Quantum bond vibrations in an acyclic C₉H₁₁ skeleton

In a Su–Schrieffer–Heeger model without Coulomb terms, 9 π electrons in all, each of spin ½, move on 9 carbon atoms, bonded along 1–2–3–4–5–6–7, 3–9, 5–8. The one-electron matrix h has −t on each of the 8 bonds, and each t is the coordinate of its own untruncated oscillator, with the potential (t − 1)²/κ and the quantum ω. In units of an unstrained bond's hopping, κ = 1 and ω = 0.05. Enclose the ground energy E, counted from the free oscillators' zero-point energy.

Bounds are rounded outwards (lower ones down, upper ones up), and both terms of a bond's energy are rounded so as to lower it. The tables' gaps come from the printed numbers.

At t = 1, det(x + h) = x(x² − x − 1)(x² + x − 1)(x⁴ − 5x² + 3). The occupied Hückel levels are −2.074, −1.618, −0.835, −0.618, 0, the last singly, which before rounding give −10.291. A Lewis structure that doubles 1–2, 3–9, 5–8, 6–7, at t = 2, gives E ≤ −4·3 = −12.

At any geometry the electrons' energy is at least −tr|X|, with X = h − μ, and tr|X| ≤ tr(A + XA⁻¹X)/2 for every matrix A > 0. That is quadratic in the t's, so H lies above a set of softened harmonic oscillators. For μ = 0 and a diagonal A, each atom adds −A/2. A bond gains −ct², with c the mean of 1/A on its two atoms, and its ground energy is −c/(1 − κc) + (ω/2)(√(1 − κc) − 1).
A = 2.3, as in McClelland's bound, gives E ≥ −9·1.15 − 8(0.7693 + 0.0063) = −16.5548. Better, take A = 1.9 on the four atoms with one bond, 2.4 on the three atoms with two bonds and 2.9 on the two atoms with three bonds:
two bonds of type 1–2: c = 215/456, 1 − κc = 241/456, energy −0.8922 − 0.0069
two bonds of type 1–3: c = 240/551, 1 − κc = 311/551, energy −0.7718 − 0.0063
four bonds of type 2–3: c = 265/696, 1 − κc = 431/696, energy −0.6149 − 0.0054
So E ≥ −(4·1.9 + 3·2.4 + 2·2.9)/2 − 2·0.8991 − 2·0.7781 − 4·0.6203 = −16.1356.

From above, relaxing the bonds to t = 1 + κp, with p the bond order, moves the levels to −3.24, −2.63, −1.69, −1.32, 0, at an elastic cost of 3.766. From the unrounded levels, that determinant gives E ≤ −13.989, and mixing in states with one phonon and one electron–hole pair gives E ≤ −14.004 (30 ms). The tables give upper minus lower bound relative to the upper bound's gain over Hückel, here 3.713. The choice A = |X|, with μ at the Fermi level, makes the inequality exact at one geometry, but here μ lies on the half-filled level, so |X| is singular. The first two rows are worked above, and the last bound is a separate certificate with a full matrix A.
A | E ≥ | gap
a number | −16.5548 | 69%
by number of bonds | −16.1356 | 57%
optimized (0.2 s) | −14.337 | 9.0%

The optimized A leaves frequencies of 0.04, 0.21, 0.65, 0.65, 0.71, 0.72, 0.79, 0.80 times ω. Against the determinant it loses 0.348, 75% of that in the potential's minimum and 25% in zero-point energy, while the phonon admixture gains 0.015. Uncertified:
bonds | relaxed t | mean t in the lower bound
1–2, 6–7 | 1.95 | 1.95
2–3, 5–6 | 1.30 | 1.30
3–4, 4–5 | 1.53 | 1.51
3–9, 5–8 | 1.78 | 1.77

one change | range of relaxed t | E ≥, optimized A | E ≤ | gap
ω = 0.03 | as above | −14.303 | −13.998 | 8.2%
ω = 0.3 | as above | −14.741 | −14.072 | 18%
ω = 0.5 | as above | −15.032 | −14.118 | 24%
ω = 1 | as above | −15.691 | −14.211 | 38%
κ = 0.1 | 1.04 to 1.09 | −10.708 | −10.655 | 15%
κ = 0.2 | 1.07 to 1.19 | −11.105 | −11.022 | 11%
κ = 0.3 | 1.11 to 1.28 | −11.502 | −11.390 | 10%
κ = 1.2 | 1.34 to 2.15 | −15.167 | −14.761 | 9.1%
κ = 1.5 | 1.39 to 2.45 | −16.423 | −15.903 | 9.3%